Raising a lower bound with T1 and T2 operators, a few at a time: 3 electrons in 4 orbitals of the radical cation of germene with the three bonds at Ge each 8° out of plane

CH₄Ge⁺, the radical cation of germene (SMILES C=[GeH2]), with the three bonds at Ge each 8° out of plane. Bond lengths in Å: C–Ge 1.90. We keep 3 electrons in 4 localized ROHF/def2-SVP orbitals of the doublet, and freeze the other 38. Filled in the mean field: 1 = σ(C–Ge). Half filled: 2 = π(C–Ge). Empty: 3 = π*(C–Ge), 4 = σ*(C–Ge).

Let a_p and b_p remove an up and a down electron from orbital p, and E_pq = a_p†a_q + b_p†b_q. Then H = Σ h_pq E_pq + ½ Σ (pq|rs) (E_pq E_rs − δ_qr E_ps) is defined by these rounded integrals, with h_pq = h_qp and (pq|rs) = (qp|rs) = (rs|pq). Any others are set to zero. That can drop small repulsion integrals. With that and the rounding, this H is only a model of the active space. Energies are in millihartree.
h11 = −1908, h22 = −1453, h33 = −1090, h44 = −1086, h12 = 19, h13 = −24, h14 = −159, h23 = −103, h24 = 11, h34 = −32
(11|11) = 597, (11|22) = 444, (11|33) = 345, (11|44) = 476, (22|22) = 452, (22|33) = 316, (22|44) = 384, (33|33) = 341, (33|44) = 333, (44|44) = 428
(12|12) = 53, (13|13) = 15, (14|14) = 105, (23|23) = 77, (24|24) = 20, (34|34) = 24
(11|12) = −7, (11|13) = 12, (11|14) = 80, (11|23) = 52, (11|24) = −9, (11|34) = 16, (22|12) = −12, (22|13) = 9, (22|14) = 85, (22|23) = 92, (22|24) = −8, (22|34) = 10, (33|12) = 2, (33|13) = −2, (33|23) = −8, (33|24) = −2, (33|34) = 3, (44|12) = −6, (44|13) = 9, (44|14) = 59, (44|23) = 37, (44|24) = −5, (44|34) = 9
(12|14) = −6, (12|23) = −5, (12|24) = 11, (12|34) = 27, (13|14) = 10, (13|23) = 9, (13|24) = 15, (13|34) = −5, (14|23) = 68, (14|24) = −3, (14|34) = 8, (23|34) = 6

E₀ is the lowest energy of this finite-basis H for 3 electrons with total spin 1/2. ⟨H⟩ is linear in the moments γ_pq = ⟨E_pq⟩ and Γ(pq|rs) = ⟨E_pq E_rs⟩ − δ_qr γ_ps, the spin-free one- and two-electron reduced density matrices (RDMs). As H is real, we can take the state to be real, with γ_pq = γ_qp and Γ(pq|rs) = Γ(rs|pq) = Γ(qp|sr). Minimizing ⟨H⟩ over all values of the moments that meet a chosen set of necessary conditions is a semidefinite program, and gives a lower bound (the variational 2-RDM method, or bootstrap).

Our operators are the excitations E_pq, the triplet excitations M_pq = √6 b_p†a_q, the singlet pairs S_pq = b_q a_p + b_p a_q, the triplet pairs T_pq = √6 a_q a_p, the hole pairs S† and T†, and c_p = √2 a_p and c†. The square roots only clear fractions. Averaging a state over all directions of its spin leaves γ and Γ unchanged, so we always do so, for trial states too. Then γ and Γ determine the averages of our operators' products, through ⟨a_p†a_q⟩ = γ_pq/2, ⟨a_p†b_r†b_s a_q⟩ = [2Γ(pq|rs) + Γ(ps|rq)]/6 and ⟨a_p†a_r†a_s a_q⟩ = [Γ(pq|rs) − Γ(ps|rq)]/6, and the same with a and b exchanged.

The N-representability conditions that we impose are:
- Sum rules, two for the number of electrons and one for the total spin: Σ γ_pp = 3, Σ_r Γ(pq|rr) = 2γ_pq and Σ Γ(pq|qp) = 0.
- The square O†O has ⟨O†O⟩ ≥ 0 for every real combination O of the operators in a chosen basis, so that their moment matrix ⟨A†B⟩ is positive semidefinite. It has a block for each type of operator, and the constant 1 counts as type E. Complete blocks give the P (S, T), Q (S†, T†) and G (E, M) conditions.

For a cubic operator O, the three-body terms cancel in the anticommutator {O†, O} = O†O + OO†, which we take as its square. So ⟨{O†, O}⟩ ≥ 0 is one more condition on the same moments (Erdahl). Cubic operators in the basis get blocks of their own, with entries ⟨{A†, B}⟩. The blocks Ec and Ma hold the products E_pq c_r (spin 1/2) and M_pq a_r (spin 3/2), and if complete they give the T2 condition. Sc and Ta hold S_pq c_r (spin 1/2) and T_pq a_r (spin 3/2), and give T1. Not all are independent, as S_pq c_r + S_qr c_p + S_rp c_q = 0. As in the T2′ condition, block Ec can also take linear operators L′ and L″, through ⟨(O + L′)†(O + L′) + (O + L″)(O + L″)†⟩ ≥ 0. We still write this as ⟨{O†, O}⟩, counting L′ and L″ among O's terms and marking them, as in c1′ and c1″.

This H is small enough to diagonalize, so we do that first. To make a trial state, we take the main kets of the exact lowest state, and optimize and round their amplitudes. This trial state, which we don't normalize, gives an upper bound. In its kets, pq creates the singlet pair a_p†b_q† + a_q†b_p†, pp creates a_p†b_p†, and a lone p creates a_p†.
ψ = 1000|11 2⟩ − 71|44 2⟩ − 50|14 3⟩ − 43|11 3⟩ + 21|34 1⟩ − 17|12 4⟩ − 15|33 2⟩ + 12|33 1⟩ − 9|14 2⟩ − 9|34 2⟩ − 6|23 1⟩ − 6|44 3⟩ + 5|11 4⟩ + 5|22 3⟩ − 5|22 4⟩
Its energy is U ≈ −3853.129, and its correlation energy, counted from its first ket, is 16.1. The orbitals hold 1.98, 0.99, 0.01 and 0.02 electrons. By the gap we mean U minus the lower bound, and by a gain or loss a rise or fall of the lower bound. We also use E₀ to judge our progress and decide when to stop.

We start with every linear and quadratic operator in the basis. The bound is then −3854.388.

At each step we look for single operators or small groups that would rule out the current minimizer, and shortlist them, mainly by cheap estimates that use ψ. We try each candidate by solving again, and keep the one that raises the bound most per operator. Those that we show or work through are picked afterwards: the winner, and a sample that favours large gains and violations. Choices are made before rounding, and ties or very near ties are broken arbitrarily. Gains, losses and computed bounds follow from the rounded gaps, so a very small gain or loss shows as zero. Moments, matrix entries, weights and other diagnostics are each rounded from unrounded values, so they can disagree in the last digits, or show as zero when small. Numbers are computed in floating point unless they are called proved. Proved bounds are rounded outwards, and the windows between them come from the printed numbers, as do percentages. By the minimizer we mean the optimal moments, taken near their analytic centre if they aren't unique.

The dual solution is a certificate: it writes ⟨H⟩ as the bound plus nonnegative terms, such as weighted squares. A term's slack is its value in ψ, so the slacks add up to the gap and show where the bound, or ψ, falls short. In a tight certificate, an operator's square can therefore have a large weight only if the operator nearly annihilates ψ. A certificate's split into squares isn't unique, so squares that we quote in different places can come from different splits. If a square averages to −v at the minimizer, forcing it up to zero should raise the bound by about kv²/2, where k is its stiffness. A new operator often gains more than that, since it allows other squares too. One extra solve gives the stiffness of every square: 1/k = gᵀ(∇²Φ)⁻¹g, where g is the gradient of that average with respect to the independent moments, and Φ = −μ Σ log det is the interior-point solver's barrier, summed over the blocks and scalar inequalities, at the central path's point with μ = gap/200.

Step 1. The gap is 1.259. We try 22 candidates, and show 8.
Terms with most slack, taking at most one from each block: the square of M14 − 0.57 M11 − 0.53 M44 − 0.19 M33 + … with weight 56 has 0.25; the square of S24 + 0.3 S23 + 0.23 S13 + 0.1 S14 + … with weight 33 has 0.23; the square of T14 + 0.09 T23 + 0.05 T34 − 0.03 T24 + … with weight 94 has 0.19.
(a) The minimizer has Γ(12|12) = −0.009 (0.000 in ψ; coefficient 53 in ⟨H⟩, counting every term with this moment). For A = S11c4 and B = S22c4,
⟨{A†, A}⟩ = 8 − 8γ11 − 4γ44 + 4Γ(11|11) + 4Γ(11|44) = 0.009
⟨{A†, B}⟩ = 4Γ(12|12) = −0.036, ⟨{B†, B}⟩ = 8 − 8γ22 − 4γ44 + 4Γ(22|22) + 4Γ(22|44) = 0.058
So O = A + 0.5B has ⟨{O†, O}⟩ = −0.013, against 0.013 in ψ.
Adding S11c4 and S22c4 would give the enlarged matrix the lowest eigenvalue −0.010, whose eigenvector's square has stiffness 5100, which suggests a gain of 0.26. They gain 0.136, though neither helps alone.
(b) The minimizer has γ33 = 0.0125 (0.0107 in ψ) and γ44 = 0.0201 (0.0185 in ψ). For A = T13a4,
⟨{A†, A}⟩ = 6 − 3γ11 − 3γ33 − 3γ44 + Γ(11|33) + Γ(11|44) − Γ(13|31) − Γ(14|41) + Γ(33|44) − Γ(34|43) = −0.0026
So O = A has ⟨{O†, O}⟩ = −0.0026, against 0.0011 in ψ.
Adding T13a4 would give eigenvalue −0.0026 and stiffness 41000, so we expect 0.14. It gains 0.096.
(c) The minimizer has Γ(24|42) = −0.010 (−0.005 in ψ; coefficient 20 in ⟨H⟩) and Γ(12|24) = −0.048 (−0.026 in ψ; coefficient 22 in ⟨H⟩). For A = E24c1, B = E21c4 and C = E21c1,
⟨{A†, A}⟩ = 2γ22 − Γ(11|22) + Γ(11|44) + 2Γ(24|42) = 0.000
⟨{A†, B}⟩ = −γ22 − Γ(12|21) + Γ(14|41) − Γ(24|42) = 0.009, ⟨{B†, B}⟩ = 2γ22 + Γ(11|44) + 2Γ(12|21) − Γ(22|44) = 0.009
⟨{A†, C}⟩ = Γ(11|14) + Γ(12|24) = −0.045, ⟨{B†, C}⟩ = Γ(11|14) − Γ(12|24) − Γ(14|22) = 0.05, ⟨{C†, C}⟩ = γ22 + Γ(11|11) − Γ(11|22) = 1.00
So O = A − 0.7B + 0.1C has ⟨{O†, O}⟩ = −0.014, against 0.0093 in ψ.
Adding E21c1, E21c4 and E24c1 would give eigenvalue −0.010 and stiffness 11000, so we expect 0.55. They gain 0.339, though none of them helps alone.
Gains from other candidates: M11a3 and M43a4 → 0.103; M11a4, M21a2 and M31a2 → 0.167; M11a4, M31a3 and M33a4 → 0.102; M31a4 → 0.016; S11c4, S22c4 and S23c1 → 0.254.
We keep E21c1, E21c4 and E24c1.

Step 2. The gap is 0.920. We try 41 candidates, and show 7.
Slack in each block or other part of the certificate, leaving out any that rounds to zero: E 0.20, M 0.07, S 0.13, S† 0.13, T 0.15, Ec 0.24.
(a) The minimizer has Γ(12|12) = −0.006 (0.000 in ψ; coefficient 53 in ⟨H⟩). For A = S11c4, B = S22c4 and C = S23c1,
⟨{A†, A}⟩ = 8 − 8γ11 − 4γ44 + 4Γ(11|11) + 4Γ(11|44) = 0.004
⟨{A†, B}⟩ = 4Γ(12|12) = −0.022, ⟨{B†, B}⟩ = 8 − 8γ22 − 4γ44 + 4Γ(22|22) + 4Γ(22|44) = 0.047
⟨{A†, C}⟩ = −2Γ(12|43) − 2Γ(13|42) = 0.004, ⟨{B†, C}⟩ = 2Γ(14|32) = 0.018, ⟨{C†, C}⟩ = 4 − 2γ11 − 2γ22 − 2γ33 + Γ(11|22) + Γ(11|33) + 2Γ(22|33) + 2Γ(23|32) = 0.019
So O = A + 0.5B − 0.5C has ⟨{O†, O}⟩ = −0.015, against 0.0053 in ψ.
Adding S11c4, S22c4 and S23c1 would give eigenvalue −0.010 and stiffness 4100, so we expect 0.21. They gain 0.173, though none of them helps alone.
(b) The minimizer has Γ(12|24) = −0.046 (−0.026 in ψ; coefficient 22 in ⟨H⟩) and Γ(24|42) = −0.0063 (−0.0048 in ψ; coefficient 20 in ⟨H⟩). For A = E24c1, B = E21c4, C = E24c4 and D = E21c1,
⟨{A†, A}⟩ = 2γ22 − Γ(11|22) + Γ(11|44) + 2Γ(24|42) = 0.0078
⟨{A†, B}⟩ = −γ22 − Γ(12|21) + Γ(14|41) − Γ(24|42) = 0.0050, ⟨{B†, B}⟩ = 2γ22 + Γ(11|44) + 2Γ(12|21) − Γ(22|44) = 0.0116
⟨{A†, C}⟩ = −Γ(12|24) − Γ(14|22) + Γ(14|44) = 0.049, ⟨{B†, C}⟩ = Γ(12|24) + Γ(14|44) = −0.046, ⟨{C†, C}⟩ = γ22 − Γ(22|44) + Γ(44|44) = 0.99
⟨{A†, D}⟩ = Γ(11|14) + Γ(12|24) = −0.043, ⟨{B†, D}⟩ = Γ(11|14) − Γ(12|24) − Γ(14|22) = 0.052, ⟨{C†, D}⟩ = Γ(14|14) = −0.14, ⟨{D†, D}⟩ = γ22 + Γ(11|11) − Γ(11|22) = 0.99
So O = A − 0.8B − 0.1C + 0.08D has ⟨{O†, O}⟩ = −0.0050, against 0.010 in ψ.
Adding E24c4 would give eigenvalue −0.0034 and stiffness 21000, so we expect 0.12. It gains 0.134.
Gains from other candidates: E23c1 → 0.020; E31c1 → 0.068; E31c4, E34c1 and E41c4 → 0.138; E33c4 → 0.036; E34c1 → 0.077.
We keep E24c4, which takes two electrons from σ*(C–Ge) and puts one into π(C–Ge). The new certificate has E24c4 in the square of E24c1 − 0.86 E21c4 − 0.06 E24c4 + 0.05 E21c1, with weight 33, and its cross terms with E24c4 supply 6.8 of the coefficient 22 of Γ(12|24) in ⟨H⟩.

Step 3. The gap is 0.786. We try 42 candidates, and show 7.
The off-diagonal moments that lower the minimizer's energy most, relative to ψ, are Γ(14|23) = −0.124 (−0.119 in ψ; coefficient 136 in ⟨H⟩), Γ(11|23) = −0.089 (−0.084 in ψ; coefficient 104 in ⟨H⟩), Γ(13|24) = 0.018 (0.028 in ψ; coefficient 30 in ⟨H⟩) and Γ(11|13) = −0.006 (0.007 in ψ; coefficient 24 in ⟨H⟩).
The minimizer has Γ(12|34) = −0.0070 (−0.0056 in ψ; coefficient 54 in ⟨H⟩) and Γ(24|42) = −0.0059 (−0.0048 in ψ; coefficient 20 in ⟨H⟩). For A = E21c4, B = E24c1, C = E34c4 and D = E24c4,
⟨{A†, A}⟩ = 2γ22 + Γ(11|44) + 2Γ(12|21) − Γ(22|44) = 0.0110
⟨{A†, B}⟩ = −γ22 − Γ(12|21) + Γ(14|41) − Γ(24|42) = 0.0056, ⟨{B†, B}⟩ = 2γ22 − Γ(11|22) + Γ(11|44) + 2Γ(24|42) = 0.0082
⟨{A†, C}⟩ = Γ(12|34) = −0.0070, ⟨{B†, C}⟩ = −Γ(12|34) − Γ(14|32) = −0.0018, ⟨{C†, C}⟩ = γ33 − Γ(33|44) + Γ(44|44) = 0.0134
⟨{A†, D}⟩ = Γ(12|24) + Γ(14|44) = −0.0328, ⟨{B†, D}⟩ = −Γ(12|24) − Γ(14|22) + Γ(14|44) = 0.034, ⟨{C†, D}⟩ = γ23 − Γ(23|44) = −0.046, ⟨{D†, D}⟩ = γ22 − Γ(22|44) + Γ(44|44) = 0.99
So O = A − 0.8B + 0.7C + 0.1D has ⟨{O†, O}⟩ = −0.0025, against 0.0047 in ψ.
Adding E34c4 would give eigenvalue −0.0023 and stiffness 88000, so we expect 0.23. It gains 0.148.
Other candidates:
add | lowest eigenvector of the enlarged matrix | eigenvalue −v | eigenvector's square in ψ | k | kv²/2 | gain
E23c1, E34c4, E41c4 | 0.7 E21c4 − 0.6 E24c1 + 0.4 E34c4 − 0.1 E23c1 + … | −0.0036 | 0.0015 | 48000 | 0.31 | 0.234
E23c4 | 0.7 E24c1 − 0.7 E21c4 + 0.04 E21c1 + 0.024 E23c4 + … | −0.0011 | 0.0033 | 27000 | 0.016 | 0.032
E34c3 | 0.7 E24c1 − 0.7 E21c4 + 0.08 E34c3 − 0.04 E24c4 + … | −0.00028 | 0.0028 | 390000 | 0.015 | 0.015
E41c4 | 0.7 E24c1 − 0.7 E21c4 − 0.1 E41c4 + 0.04 E21c1 + … | −0.0010 | 0.0031 | 49000 | 0.025 | 0.037
S11c4, S22c4 | 0.9 S11c4 + 0.4 S22c4 | −0.0036 | 0.0075 | 6000 | 0.039 | 0.040
S11c4, S22c4, S23c1 | 0.8 S11c4 + 0.4 S22c4 − 0.4 S23c1 | −0.0079 | 0.0038 | 3900 | 0.12 | 0.131
We keep E34c4, which takes two electrons from σ*(C–Ge) and puts one into π*(C–Ge). Since E34c4 takes an electron from the nearly empty σ*(C–Ge), and its adjoint takes an electron from the nearly empty π*(C–Ge), both nearly annihilate ψ, and its square averages to only 0.013 there. The new certificate has E34c4 in the square of E21c4 − 0.83 E24c1 + 0.59 E34c4 + 0.08 E24c4 + …, with weight 38, and its cross terms with E34c4 supply 37 of the coefficient 136 of Γ(14|32) in ⟨H⟩.

Step 4. The gap is 0.638. We try 44 candidates, and show 8.
Slack by part: E 0.16, M 0.03, S 0.11, S† 0.12, T 0.12, Ec 0.10.
Terms with most slack: the square of E14 + 0.23 E23 − 0.2 E33 + 0.18 + … with weight 365 has 0.15; the square of T14 + 0.1 T23 + 0.03 T13 + … with weight 59 has 0.12; the square of S11† + 0.28 S22† + 0.11 S14† + 0.07 S44† + … with weight 45 has 0.12.
The minimizer has Γ(12|12) = −0.005 (0.000 in ψ; coefficient 53 in ⟨H⟩). For A = S11c4, B = S22c4 and C = S23c1,
⟨{A†, A}⟩ = 8 − 8γ11 − 4γ44 + 4Γ(11|11) + 4Γ(11|44) = 0.006
⟨{A†, B}⟩ = 4Γ(12|12) = −0.020, ⟨{B†, B}⟩ = 8 − 8γ22 − 4γ44 + 4Γ(22|22) + 4Γ(22|44) = 0.048
⟨{A†, C}⟩ = −2Γ(12|43) − 2Γ(13|42) = 0.004, ⟨{B†, C}⟩ = 2Γ(14|32) = 0.018, ⟨{C†, C}⟩ = 4 − 2γ11 − 2γ22 − 2γ33 + Γ(11|22) + Γ(11|33) + 2Γ(22|33) + 2Γ(23|32) = 0.019
So O = A + 0.5B − 0.5C has ⟨{O†, O}⟩ = −0.010, against 0.0053 in ψ.
Adding S11c4, S22c4 and S23c1 would give eigenvalue −0.0071 and stiffness 3200, so we expect 0.081. They gain 0.104, though none of them helps alone.
Other candidates:
add | eigenvector | −v | in ψ | k | kv²/2 | gain
E21c2 | 0.7 E21c4 − 0.6 E24c1 + 0.4 E34c4 − 0.009 E21c2 + … | −0.00015 | 0.0013 | 290000 | 0.003 | 0.007
E23c1 | 0.7 E21c4 − 0.6 E24c1 + 0.4 E34c4 − 0.2 E23c1 + … | −0.00074 | 0.0015 | 57000 | 0.016 | 0.031
E23c4 | 0.7 E21c4 − 0.6 E24c1 + 0.4 E34c4 − 0.03 E23c4 + … | −0.0018 | 0.0023 | 13000 | 0.021 | 0.049
E33c4 | 0.7 E21c4 − 0.6 E24c1 + 0.3 E34c4 + 0.2 E33c4 + … | −0.0011 | 0.0014 | 54000 | 0.033 | 0.052
E41c4 | 0.7 E21c4 − 0.6 E24c1 + 0.4 E34c4 + 0.2 E41c4 + … | −0.0013 | 0.0018 | 34000 | 0.029 | 0.054
c3′ | 0.7 E21c4 − 0.6 E24c1 + 0.4 E34c4 − 0.1 c3′ + … | −0.00019 | 0.0014 | 680000 | 0.012 | 0.013
c1″ | 0.7 E21c4 − 0.6 E24c1 + 0.4 E34c4 − 0.2 c1″ + … | −0.00083 | 0.0013 | 97000 | 0.033 | 0.045
We keep E41c4, which takes two electrons from σ(C–Ge) and σ*(C–Ge) and puts one into σ*(C–Ge).

Step 5. The gap is 0.584. We try 42 candidates, and show 6.
Off the diagonal, the energy is lowered most by Γ(14|23) = −0.123 (−0.119 in ψ; coefficient 136 in ⟨H⟩), Γ(11|23) = −0.088 (−0.084 in ψ; coefficient 104 in ⟨H⟩) and Γ(12|12) = −0.005 (0.000 in ψ; coefficient 53 in ⟨H⟩).
add | eigenvector | −v | in ψ | k | kv²/2 | gain
E11c1 | 0.7 E21c4 − 0.6 E24c1 + 0.4 E34c4 + 0.01 E11c1 + … | −0.00018 | 0.0013 | 260000 | 0.004 | 0.008
E14c1, E22c4 | 0.7 E21c4 − 0.6 E24c1 + 0.4 E34c4 − 0.1 E22c4 + … | −0.00074 | 0.0014 | 52000 | 0.014 | 0.023
E21c3 | 0.7 E21c4 − 0.6 E24c1 + 0.4 E34c4 + 0.1 E21c3 + … | −0.00032 | 0.0012 | 230000 | 0.012 | 0.018
E23c1 | 0.7 E21c4 − 0.6 E24c1 + 0.4 E34c4 − 0.2 E23c1 + … | −0.00079 | 0.0015 | 51000 | 0.016 | 0.032
E33c4 | 0.7 E21c4 − 0.6 E24c1 + 0.4 E34c4 + 0.1 E33c4 + … | −0.00038 | 0.0012 | 170000 | 0.012 | 0.018
S11c4, S22c4, S23c1 | 0.8 S11c4 + 0.4 S22c4 − 0.4 S23c1 | −0.0074 | 0.0040 | 2900 | 0.079 | 0.090
We keep E23c1, which takes two electrons from σ(C–Ge) and π*(C–Ge) and puts one into π(C–Ge). Since E23c1 takes an electron from the nearly empty π*(C–Ge), and its adjoint puts an electron into the nearly full σ(C–Ge), both nearly annihilate ψ, and its square averages to only 0.023 there. The new certificate has E23c1 in the square of E21c4 − 0.81 E24c1 + 0.59 E34c4 − 0.13 E23c1 + …, with weight 40, and its cross terms with E23c1 supply 8.6 of the coefficient 32 of Γ(11|34) in ⟨H⟩.

Step 6. The gap is 0.552. We try 44 candidates, and show 4.
add | eigenvector | −v | in ψ | k | kv²/2 | gain
E44c3, c3′ | 0.7 E21c4 − 0.6 E24c1 + 0.4 E34c4 − 0.1 c3′ + … | −0.00024 | 0.0013 | 370000 | 0.011 | 0.015
S11c4, S22c1, S22c4 | 0.9 S11c4 + 0.4 S22c4 + 0.3 S22c1 | −0.0050 | 0.0079 | 1600 | 0.020 | 0.030
S11c4, S22c4 | 0.9 S11c4 + 0.4 S22c4 | −0.0030 | 0.0077 | 5400 | 0.024 | 0.024
S11c4, S22c4, S23c1 | 0.8 S11c4 + 0.4 S22c4 − 0.4 S23c1 | −0.0078 | 0.0039 | 2900 | 0.088 | 0.096
We keep S11c4, S22c4 and S23c1. The new certificate has S22c4 in the square of S11c4 − 0.42 S23c1 + 0.33 S22c4, with weight 19, and its cross terms with S22c4 supply 50 of the coefficient 53 of Γ(12|12) in ⟨H⟩.

Step 7. The gap is 0.456. We try 52 candidates, and show 6.
add | eigenvector | −v | in ψ | k | kv²/2 | gain
E33c3 | 0.7 E21c4 − 0.5 E24c1 + 0.4 E34c4 − 0.1 E33c3 + … | −0.00012 | 0.0011 | 1900000 | 0.014 | 0.009
S33c4 | S11c4 + 0.1 S22c4 + 0.08 S23c1 + 0.024 S33c4 | −0.0017 | 0.0023 | 11000 | 0.016 | 0.026
S11c3 | 0.9 S11c4 − 0.3 S23c1 + 0.3 S22c4 + 0.2 S11c3 | −0.0013 | 0.0011 | 32000 | 0.027 | 0.026
S11c3, S33c4 | S11c4 + 0.2 S22c4 + 0.1 S11c3 + 0.021 S33c4 + … | −0.0026 | 0.0015 | 11000 | 0.037 | 0.049
S14c2 | 0.9 S11c4 − 0.4 S23c1 + 0.3 S22c4 + 0.08 S14c2 | −0.00022 | 0.0016 | 110000 | 0.003 | 0.005
S44c3 | 0.9 S11c4 − 0.4 S23c1 + 0.3 S22c4 − 0.009 S44c3 | −0.00059 | 0.0013 | 110000 | 0.019 | 0.013
We keep S33c4, which takes three electrons from π*(C–Ge) and σ*(C–Ge). To see why S11c4 and S33c4 go together, note that (S11c4)†|33 2⟩ = (S33c4)†|11 2⟩. These kets have amplitudes −15 and 1000 in ψ, so they cancel in the adjoint of S11c4 + 0.015 S33c4. Its square averages to 0.0010 in ψ, against 0.0028 for S11c4 alone. The new certificate has S33c4 in the square of S11c4 + 0.27 S22c4 − 0.19 S23c1 + 0.015 S33c4, with weight 23, and its cross terms with S33c4 supply 2.7 of the coefficient 15 of Γ(13|13) in ⟨H⟩.

Step 8. The gap is 0.430. We try 52 candidates, and show 7.
Slack by part: E 0.155, M 0.024, S 0.053, T 0.054, Ec 0.088, Sc 0.056.
add | eigenvector | −v | in ψ | k | kv²/2 | gain
E14c1 | 0.7 E21c4 − 0.6 E24c1 + 0.4 E34c4 + 0.006 E14c1 + … | −0.000075 | 0.0012 | 300000 | 0.001 | 0.003
E33c3 | 0.7 E21c4 − 0.6 E24c1 + 0.4 E34c4 − 0.1 E33c3 + … | −0.00011 | 0.0010 | 2100000 | 0.013 | 0.009
E42c4 | 0.7 E21c4 − 0.6 E24c1 + 0.4 E34c4 + 0.1 E42c4 + … | −0.00025 | 0.0011 | 92000 | 0.003 | 0.007
S11c3 | 0.9 S11c4 + 0.3 S22c4 − 0.2 S23c1 + 0.1 S11c3 + … | −0.0011 | 0.0014 | 38000 | 0.023 | 0.023
S11c3, S13c4 | 0.8 S11c4 + 0.4 S13c4 + 0.2 S22c4 + 0.2 S11c3 + … | −0.0020 | 0.0016 | 4600 | 0.009 | 0.026
S11c3, S23c4 | 0.8 S11c4 − 0.4 S23c1 + 0.4 S22c4 + 0.1 S11c3 + … | −0.0017 | 0.0015 | 8000 | 0.012 | 0.026
S44c1 | 0.9 S11c4 − 0.3 S44c1 + 0.3 S22c4 − 0.1 S23c1 + … | −0.00069 | 0.0025 | 20000 | 0.005 | 0.009
We keep S11c3, which takes three electrons from σ(C–Ge) and π*(C–Ge).

Step 9. The gap is 0.407. We try 69 candidates, and show 6.
Terms with most slack: the square of E14 + 0.25 E23 − 0.2 E33 + 0.19 + … with weight 361 has 0.15; the square of E21c4 − 0.8 E24c1 + 0.57 E34c4 − 0.13 E23c1 + … with weight 40 has 0.09; the square of T14 + 0.21 T23 − 0.18 T13 − 0.17 T24 + … with weight 29 has 0.05.
Gains from some candidates: E33c3 → 0.009; c3′ → 0.003; S13c4 → 0.003; S23c4 → 0.003; S44c1 → 0.008; T12a3, T12a4 and T13a4 → 0.003.
A larger group can help where its members can't. So when progress is slow, we may also add many of a block's operators at once, and repeatedly drop those that the certificate needs least. Of the groups along the way that are small enough for one step (never over 14) and keep over 15% of the gain that the pruning starts with, we take the one that gains most per operator. Blocks that are hardly violated or lack fewer than four operators are left out. A dash means that the operators added gain too little to be worth pruning, or that pruning left no such group. In block Ec the pruning starts from only 64 of the missing operators.
block | lowest eigenvalue if complete | missing operators | gain from all | group left by pruning | its gain | per operator
Ec | −0.0049 | 65 | 0.377 | E14c1, E21c2, E31c2, E32c1, E32c4, E41c1, E42c4, c4′ | 0.074 | 0.0093
Ma | −0.0045 | 24 | 0.199 | M11a3, M11a4, M13a4, M21a2, M21a3, M22a4, M23a4, M31a2, M31a3, M32a4, M33a4, M41a2, M41a3, M41a4 | 0.132 | 0.0094
Sc | −0.0048 | 19 | 0.097 | S11c2, S12c4, S13c4, S22c1, S24c1, S24c3, S33c2, S34c1, S34c2, S44c1, S44c2, S44c3 | 0.082 | 0.0068
Ta | −0.00048 | 4 | 0.003 | – | – | –
We keep M11a3, M11a4, M13a4, M21a2, M21a3, M22a4, M23a4, M31a2, M31a3, M32a4, M33a4, M41a2, M41a3 and M41a4.

Step 10. The gap is 0.275. We try 51 candidates, and show 10.
add | eigenvector | −v | in ψ | k | kv²/2 | gain
E22c1, E33c4, c1′ | 0.7 E21c4 − 0.5 E24c1 + 0.4 E34c4 + 0.1 E41c4 + … | −0.00019 | 0.0011 | 200000 | 0.004 | 0.004
E33c3 | 0.7 E21c4 − 0.5 E24c1 + 0.4 E34c4 − 0.08 E33c3 + … | −0.000068 | 0.0010 | 520000 | 0.001 | 0.001
E41c1 | 0.7 E21c4 − 0.5 E24c1 + 0.4 E34c4 − 0.006 E41c1 + … | −0.000055 | 0.0010 | 420000 | 0.001 | 0.001
E42c4 | 0.7 E21c4 − 0.5 E24c1 + 0.4 E34c4 + 0.09 E42c4 + … | −0.00024 | 0.0011 | 110000 | 0.003 | 0.004
M21a4 | 0.8 M41a4 + 0.5 M41a3 + 0.3 M31a3 − 0.2 M21a4 + … | −0.000061 | 0.00033 | 130000 | <0.001 | 0.000
M22a3 | 0.9 M41a3 + 0.3 M11a4 − 0.2 M21a3 − 0.016 M22a3 + … | −0.00071 | 0.00031 | 100000 | 0.025 | 0.020
M31a4 | 0.8 M41a4 + 0.5 M31a4 − 0.2 M33a4 + 0.2 M41a3 + … | −0.00022 | 0.00031 | 95000 | 0.002 | 0.006
S22c1, S23c4 | 0.8 S11c4 − 0.4 S22c1 − 0.3 S23c1 + 0.2 S22c4 + … | −0.0014 | 0.00079 | 1500 | 0.001 | 0.003
S22c1, S23c4, S34c2 | 0.8 S11c4 − 0.6 S22c1 + 0.1 S11c3 − 0.1 S23c1 + … | −0.0020 | 0.00051 | 980 | 0.002 | 0.003
S44c2 | S11c4 − 0.2 S23c1 + 0.1 S22c4 + 0.006 S44c2 + … | −0.00013 | 0.00022 | 350000 | 0.003 | 0.004
We keep M22a3, which takes two electrons from π(C–Ge) and π*(C–Ge) and puts one into π(C–Ge).

With 27 operators added, the bound is −3853.384 and the gap is 0.255. We stop here to keep the program small.

To judge what completing one block would gain, we can add up kv²/2 over the negative eigenvectors that it would have at the last minimizer:
block | lowest eigenvalue | Σ kv²/2 | gain
Ec | −0.0020 | 0.088 | 0.225
Ma | −0.00068 | 0.016 | 0.047
Sc | −0.0024 | 0.011 | 0.058
Ta | 0.0002 | 0 | 0.000
Completing every cubic block would leave a gap of 0.029.

Call an orbital full if it holds over 1.5 electrons in ψ, empty if under 0.5, and otherwise half-full. This is what the bound loses when a whole class of operators is taken out of the basis, leaving aside the constant and any linear operators:
block | takes electrons from | puts them into | operators | loss
Ec | full, full | half-full | 1 | 0.009
Ec | empty, full | half-full | 3 | 0.009
Ec | empty, empty | half-full | 1 | 0.009
Ec | empty, empty | empty | 1 | 0.009
Ec | empty, full | empty | 1 | 0.009
Ma | empty, full | full | 2 | 0.088
Ma | empty, empty | full | 1 | 0.046
Ma | full, half-full | half-full | 1 | 0.050
Ma | empty, full | half-full | 1 | 0.063
Ma | empty, half-full | half-full | 2 | 0.055
Ma | empty, empty | half-full | 1 | 0.038
Ma | full, half-full | empty | 2 | 0.087
Ma | empty, full | empty | 3 | 0.122
Ma | empty, half-full | empty | 1 | 0.027
Ma | empty, empty | empty | 1 | 0.030
Sc | empty, full, full | – | 2 | 0.152
Sc | empty, half-full, half-full | – | 1 | 0.141
Sc | empty, full, half-full | – | 1 | 0.029
Sc | empty, empty, empty | – | 1 | 0.026

A cheaper search takes the candidate with the highest score per operator at each step, without trying the others. Let −v be the lowest eigenvalue that the candidate's block would have at the minimizer, and s the average in ψ of that eigenvector's square. To offset the factors √6, we divide the violations in blocks Ma and Ta by 1.5 before comparing them. From the same start, each score picks up to 26 operators, and stops sooner if it finds no candidate that fits. These are its picks, and the gap after each:
By the violation v: S11c4, S22c4 and S23c1 → 1.005; S44c1 → 0.965; S11c2, S12c4 and S24c1 → 0.765; S44c2 → 0.668; S11c3 → 0.528; S33c4 → 0.450; S22c1 and S23c4 → 0.424; S13c4 → 0.417; S34c2 → 0.394; S33c2 → 0.375; S33c1 → 0.363; S34c1 → 0.356; S12c3 → 0.339; S44c3 → 0.334; M11a2, M11a3, M42a4 and M43a4 → 0.301; S22c3 → 0.293; M42a3 → 0.275; M13a4 → 0.255.
By the relative violation v/(v + s): T13a4 → 1.163; T12a4 → 1.123; T12a3 → 1.089; S33c1 and S44c1 → 1.072; S13c4 → 1.063; S34c1 → 1.054; S24c1 → 1.019; S23c1 → 0.994; S11c4 → 0.978; S22c4 → 0.718; S11c3 → 0.699; S33c4 → 0.690; S12c4 → 0.655; S44c2 → 0.519; S11c2 → 0.416; T23a4 → 0.412; S23c4 → 0.396; S44c3 → 0.386; S22c1 → 0.378; S24c3 → 0.361; S33c2 → 0.337; S13c2 → 0.326; S22c3 → 0.321; M11a3 and M43a4 → 0.320.
By their product v²/(v + s): S11c4, S22c4 and S23c1 → 1.005; S33c1 and S44c1 → 0.923; S11c2, S12c4, S24c1 and S44c2 → 0.660; S11c3 → 0.527; S33c4 → 0.447; S13c4 → 0.436; S22c1, S23c4, S33c2 and S34c2 → 0.363; S34c1 → 0.356; S44c3 → 0.350; S12c3 → 0.334; M11a2, M11a3, M42a4 and M43a4 → 0.301; M41a2, M41a3 and M42a3 → 0.250.
By the estimate kv²/2, capped at gap × v/(v + s): S11c4, S22c4 and S23c1 → 1.005; S12c4, S24c1 and S44c2 → 0.766; S11c2 and S11c3 → 0.531; S33c4 → 0.456; S22c1 → 0.433; S13c4 → 0.429; M11a2, M11a3, M42a4 and M43a4 → 0.399; M41a3 → 0.371; M41a2 → 0.348; M13a4 → 0.310; M22a3 → 0.295; M42a3 → 0.276; S14c3 → 0.265; M31a2 → 0.258; M21a2 → 0.251; M12a4 → 0.245; M23a4 → 0.238; S12c3 → 0.234.
The search above, which also added many operators at once and pruned them, left 0.275 after 26 operators.

The sum-of-squares certificate for the conditions that we chose, rounded to rational numbers and verified in exact arithmetic, proves E₀ ≥ −3853.385. These are some of its main squares:
weight | operator | slack
365 | E14 + 0.2 E23 − 0.18 E33 + 0.25 + … | 0.136
48 | M11a4 − 0.35 M31a3 − 0.28 M41a4 − 0.25 M32a4 + … | 0.020
44 | M41a4 − 0.26 M33a4 − 0.25 M41a3 + 0.18 M21a3 + … | 0.011
42 | S11c4 − 0.16 S23c1 + 0.15 S22c4 + 0.12 S11c3 + … | 0.012
24 | M41a3 + 0.2 M31a3 + 0.18 M33a4 − 0.14 M21a3 + … | 0.008
14 | E21c4 − 0.64 E24c1 + 0.53 E34c4 + 0.15 E41c4 + … | 0.025

With the trial state, we have proved −3853.385 ≤ E₀ ≤ −3853.129, a window of 0.256, or 1.6% of ψ's correlation energy. Our earlier diagonalization gave E₀ ≈ −3853.151, so the lower bound is off by 0.234 and the upper by 0.022.